The ground-state spin of Fe₁₀Ni₄ as a pair of 7-rings joined by one bond

Sites 1…8, 11, 12 are Fe³⁺ (s = 5/2); sites 9, 10, 13, 14 are Ni²⁺ (s = 1). H = Σ J Sᵢ·Sⱼ over 15 bonds (model values, cm⁻¹):
J = 60 on 1–2, 1–7, 4–5, 11–12
J = 50 on 1–8
J = 40 on 2–3, 3–4, 5–6, 6–7, 8–9, 8–14, 10–11, 12–13
J = −8 on 9–10, 13–14
Without diagonalizing, which total spin from 0 to 29 has the least energy E(S)? M is the total Sᶻ.

Bounds are rounded outwards (lower ones down, upper ones up). Differences and the percentage come from the printed bounds.

Lieb–Mattis fails on the loop 1–2–3–4–5–6–7–1, with its 7 antiferromagnetic bonds. A best collinear state turns 2, 4, 7, 8, 10, 12 down and frustrates 5–6, 9–10, for an energy −3228.5 + 2×258 = −2712.5 and |M| = 2. Others tie with it at |M| = 3.

S(A) sums the spins on the sites A, and a ⊗ b → c gives the sizes of two spins and of their sum. In a coupled state Sᵢ acts as gᵢS(A) (projection theorem), with g = 1 at first. Joining A to B adds the energy K times the product S(A)·S(B), where K = Σ J gᵢgⱼ over the bonds between them:
  Align S(1,9,14) to 9/2: g = 2/9 for s = 1 and 5/9 for s = 5/2.
  Align S(2,7,8) to 15/2: g = 1/3.
  Align S(3,5) to 5: g = 1/2.
  Align S(10,12) to 7/2: g = 2/7 for s = 1 and 5/7 for s = 5/2.
  Align S(11,13) to 7/2: g = 2/7 for s = 1 and 5/7 for s = 5/2.
  S(3,5) with S₄, 5 ⊗ 5/2 → 5/2: product (8.75 − 30 − 8.75)/2 = −15, K = 40×(1/2) + 60×(1/2) = 50, energy −750; g scales by (30 − 15)/8.75 = 12/7 and −5/7.
  S(10,12) with S(11,13), 7/2 ⊗ 7/2 → 0: product (0 − 15.75 − 15.75)/2 = −15.75, K = 2×40×(2/7)×(5/7) + 60×(5/7)×(5/7) = 2300/49, energy −5175/7.
  S(3,4,5) with S₆, 5/2 ⊗ 5/2 → 3: product (12 − 8.75 − 8.75)/2 = −2.75, K = 40×(6/7) = 240/7, energy −660/7; g scales by 1/2 and 1/2.
  S(2,7,8) with S(3,4,5,6), 15/2 ⊗ 3 → 9/2: product (24.75 − 63.75 − 12)/2 = −25.5, K = 40×(1/3)×(3/7) + 40×(1/3)×(1/2) = 260/21, energy −2210/7; g scales by (63.75 − 25.5)/24.75 = 17/11 and −6/11.
  S(1,9,14) with S(2…8), 9/2 ⊗ 9/2 → 0: product (0 − 24.75 − 24.75)/2 = −24.75, K = 2×60×(17/33)×(5/9) + 50×(17/33)×(5/9) + 2×40×(2/9)×(17/33) = 17170/297, energy −8585/6.
So min E ≤ −750 − 5175/7 − 660/7 − 2210/7 − 8585/6 < −3330.1, with S = 0. A matrix-product state certifies E(0) ≤ −3604.2. Any sector with a lower bound above that is out.

Split H − 124M into solvable pieces, whose minima add up to a lower bound. M′ is a piece's own M:
  22 S₁·S₂ − 44M′ is least at 5/2 ⊗ 5/2 → 1: 22×(−7.75) − 44×1 = −214.5; likewise S₁·S₇
  40 S₂·S₃ − 80M′ is least at 5/2 ⊗ 5/2 → 1: 40×(−7.75) − 80×1 = −390; likewise S₆·S₇
  30 S₃·S₄ − 44M′ is least at 5/2 ⊗ 5/2 → 1: 30×(−7.75) − 44×1 = −276.5; likewise S₅·S₆
  40 S₄·S₅ − 80M′ is least at 5/2 ⊗ 5/2 → 1: 40×(−7.75) − 80×1 = −390
  −8 S₉·S₁₀ is least at 1 ⊗ 1 → 2: 8×(−1) = −8; likewise S₁₃·S₁₄
  10 S₁₀·S₁₁ − 4M′ is least at 1 ⊗ 5/2 → 3/2: 10×(−3.5) − 4×(3/2) = −41; likewise S₁₂·S₁₃
  38 S₁·S(2,7,8) is least at 5/2 ⊗ 15/2 → 5: 38×(−21.25) = −807.5
  10 S₄·S(3,5) is least at 5/2 ⊗ 5 → 5/2: 10×(−15) = −150; likewise S₅·S(4,6)
  6 S₈·S(1,9) − 18M′ is least at 5/2 ⊗ 7/2 → 2: 6×(−9.25) − 18×2 = −91.5; likewise S₈·S(1,14)
  34 S₈·S(9,14) − 88M′ is least at 5/2 ⊗ 2 → 5/2: 34×(−3) − 88×(5/2) = −322
  30 S₁₁·S(10,12) − 60M′ is least at 5/2 ⊗ 7/2 → 1: 30×(−11.25) − 60×1 = −397.5; likewise S₁₂·S(11,13)
Bonds in several pieces get their full J: 38 + 22 = 60 on 1–2; 38 + 2×6 = 50 on 1–8; 30 + 10 = 40 on 3–4, 10–11; 40 + 2×10 = 60 on 4–5; 34 + 6 = 40 on 8–9; 2×30 = 60 on 11–12 (and bonds equivalent by symmetry). The pieces' fields total 2×44 + 2×18 = 124 on 1; 80 + 44 = 124 on 2…7; 88 + 2×18 = 124 on 8; 88 + 18 = 106 on 9, 14; 60 + 4 = 64 on 10, 13; 2×60 + 4 = 124 on 11, 12. The field missing on single spins costs at most 2×18×1 + 2×60×1 = 156. The sum is −2×214.5 − 2×390 − 2×276.5 − 390 − 2×8 − 2×41 − 807.5 − 2×150 − 2×91.5 − 322 − 2×397.5 − 156 = −4813.5, so at M = S, E(S) ≥ −4813.5 + 124S. That reaches −3604.2 at S ≈ 9.75, and excludes S ≥ 10.

A moment bound minimizes ⟨H⟩ requiring only ⟨O†O⟩ ≥ 0 for spin polynomials O of a given degree (at degree 3, scalars and vectors on connected sites), and that S² acts as S(S+1) in the moments used. Optimality adds two facts about a sector's lowest state: ⟨[H, Sᵢ·Sⱼ×Sₖ]⟩ = 0, and ⟨[O, [H, O]]⟩ ≥ 0 for O = Σ c Sᵢ·Sⱼ. Certified bounds on E(S) (costs are for S = 0), with a dash where one wasn't run:
S | multiplets | degree 1 (40 moments, <0.1 s) ≥ | degree 2 (1367, 2 s) ≥ | + optimality (1367, 3 s) ≥ | + degree 3 (2555, 8 s) ≥ | trial ≤
0 | 5,040,018 | −4327.0 | −3619.7 | −3617.1 | −3607.1 | −3604.2
1 | 1.5×10⁷ | −4317.8 | −3608.2 | −3604.7 | −3594.2 | −3582.4
2 | 2.3×10⁷ | −4296.4 | −3582.3 | – | – | –
3 | 3.0×10⁷ | −4264.1 | −3544.6 | – | – | –
4 | 3.4×10⁷ | −4220.8 | −3495.1 | – | – | –
5 | 3.6×10⁷ | −4166.1 | −3433.2 | – | – | –
6 | 3.6×10⁷ | −4099.9 | −3358.2 | – | – | –
7 | 3.4×10⁷ | −4021.7 | −3269.4 | – | – | –
8 | 3.0×10⁷ | −3931.4 | −3166.7 | – | – | –
9 | 2.6×10⁷ | −3828.7 | −3050.0 | – | – | –
The spins not listed are already excluded.

Degree 1 removes none; degree 2 removes S = 2 to 9; optimality removes none; degree 3 removes S = 1. E(0) is enclosed to 2.9 cm⁻¹ (0.080% of 3604.2). So the ground state has S = 0, and not the collinear 2 or 3. The lowest level of another spin lies between −3594.2 + 3604.2 = 10 and −3582.4 + 3607.1 = 24.7 cm⁻¹ higher.

Uncertified, symmetrized ⟨Sᵢ·Sⱼ⟩ at S = 0 in the last relaxation (trial state in brackets), for one bond of each symmetry class: −6.62 (−6.62) on 1–2, −6.72 (−6.72) on 1–8, −6.83 (−6.81) on 2–3, −6.06 (−6.05) on 3–4, −7.41 (−7.41) on 4–5, −3.24 (−3.24) on 8–9, 0.09 (0.08) on 9–10, −3.31 (−3.31) on 10–11, −7.92 (−7.92) on 11–12.